Periodic minorants for the fluxonium potential φ² + 4 cos φ − 2 cos 2φ

A Josephson junction shunted by an inductor, at half a flux quantum, has H = 4n² + V in units of its charging energy, with V = φ² + 4 cos φ − 2 cos 2φ. Here n = −i d/dφ, and φ runs over the whole line. Bound the two lowest levels, E₀ and E₁.

Bounds, including those on π² and E₁ − E₀, are rounded outwards (lower ones down, upper ones up). Gaps come from the printed numbers.

Replacing the cosines by −6 leaves an oscillator of frequency 4, so E₀ ≥ −4.00 and E₁ ≥ 0. To do better, take a whole number M, put z = cos(φ/M), and keep the first J of the positive terms in φ² = M²[2(1 − z) + (1/3)(1 − z)² + (4/45)(1 − z)³ + …], for |φ| ≤ πM. Neumann cuts at ±πM only lower the levels, so in each parity the lesser of the inner level and the least V outside is a lower bound. With M = 2, V > 33.2 outside, as π² > 9.8, and J = 1 gives V ≥ −16z⁴ + 24z² − 8z + 2 inside. The inner problem's lowest even and odd states ψ have the sign of a factor G, so μₜ = ∫zᵗGψ dφ are moments of a positive measure (Handy and Bessis). Write (H − E)Gh(z) = GR, with primes for d/dz. Then ∫GRψ dφ = 0 is their recursion.
For E₀, with G = 1 and μ₀ = 1:
  R = (z² − 1)h″ + zh′ + (−16z⁴ + 24z² − 8z + 2 − E)h
  −16μₜ₊₄ + 24μₜ₊₂ − 8μₜ₊₁ + [(t² + 2) − E]μₜ − t(t − 1)μₜ₋₂ = 0
  μ₄ = (2 − E − 8μ₁ + 24μ₂)/16
  μ₅ = (3μ₁ − Eμ₁ − 8μ₂ + 24μ₃)/16
  μ₆ = (2 − 3E − 24μ₁ + 84μ₂ − 2Eμ₂ − 16μ₃)/32
At E = 3.45,
  h = −z⁶ + 10z⁵ + 10z⁴ − 16z³ − 9.7z² + 17z + 12.67
  h′ = −6z⁵ + 50z⁴ + 40z³ − 48z² − 19.4z + 17
  h″ = −30z⁴ + 200z³ + 120z² − 96z − 19.4
  R = 16z¹⁰ − 160z⁹ − 184z⁸ + 504z⁷ + 280.65z⁶ − 500.5z⁵ − 132.02z⁴ + 164.8z³ + 23.345z² − 13.01z + 1.0285
R is positive for −1 < z < 1, with minimum 0.039 at z ≈ 0.133. As h > 0 too, the local energy E + R/h exceeds E, and E₀ > 3.45 (Barta).
For E₁, with G = sin(φ/4) and μ₀ = 1:
  R = (z² − 1)h″ + (2z + 1)h′ + (−16z⁴ + 24z² − 8z + 2.25 − E)h
  −16μₜ₊₄ + 24μₜ₊₂ − 8μₜ₊₁ + [0.25(4t² + 4t + 9) − E]μₜ + tμₜ₋₁ − t(t − 1)μₜ₋₂ = 0
  μ₄ = (9 − 4E − 32μ₁ + 96μ₂)/64
  μ₅ = (4 + 17μ₁ − 4Eμ₁ − 32μ₂ + 96μ₃)/64
  μ₆ = (11 − 12E − 80μ₁ + 354μ₂ − 8Eμ₂ − 64μ₃)/128
At E = 4.75,
  h = z⁸ − 30z⁷ + 130z⁵ + 44z⁴ − 174z³ − 53z² + 175.2z + 111
  h′ = 8z⁷ − 210z⁶ + 650z⁴ + 176z³ − 522z² − 106z + 175.2
  h″ = 56z⁶ − 1260z⁵ + 2600z³ + 528z² − 1044z − 106
  R = −16z¹² + 480z¹¹ + 24z¹⁰ − 2808z⁹ − 394.5z⁸ + 4307z⁷ + 598z⁶ − 2496.2z⁵ − 236z⁴ + 551.8z³ + 26.9z² − 37.6z + 3.7
R is positive for −1 < z < 1, with minimum 0.23 at z ≈ 0.153. Also h > 0, so E₁ > 4.75.

The table has the best bounds found for other M and J too, each with an exactly checked h. Diagonalization guides the choice of M, E and the highest moment, and the times leave out the lower orders run first. The gap is from E₀'s lower bound to its best upper bound, which is given below, relative to E₁ − E₀ ≈ 1.88.

M | J | highest moment in either parity | E₀ ≥ | E₁ ≥ | gap | seconds
2 | 1 | 16 | 3.54 | 4.79 | 0.17 | 0.3
2 | 2 | 16 | 3.796 | 5.50 | 0.032 | 0.3
3 | 1 | 20 | 3.73 | 5.34 | 0.067 | 0.4
3 | 3 | 24 | 3.8538 | 5.7319 | 0.0011 | 0.6
4 | 4 | 40 | 3.855767 | 5.74049 | 2.4×10⁻⁵ | 3
5 | 8 | 48 | 3.8558127777 | 5.740715139 | 3.7×10⁻⁹ | 7

For M = 3 and J = 3 the potential is −64z⁶ + 96z⁴ + 15.2z³ − 30.6z² − 38.4z + 23.8. Moments up to z⁸, z¹², z¹⁶, z²⁰ and z²⁴ give E₀ ≥ 2.5, 3.74, 3.828, 3.8534 and 3.8538.

From above, a Gaussian of variance v, and φ times it, have the energies
  1/v + v + 4 exp(−0.5v) − 2 exp(−2v)
  3/v + 3v + 4(1 − v) exp(−0.5v) − 2(1 − 4v) exp(−2v)

oscillator states of each parity | v | E₀ ≤ | E₁ ≤
1 | 2 | 3.935 | 6.29
4 | 0.7 | 3.8570 | 5.7449
12 | 0.5 | 3.8558127849 | 5.740715169
45 | 0.4 | 3.8558127847 | 5.740715166

So the best bounds put the transition energy E₁ − E₀ in [1.8849023543, 1.8849023883].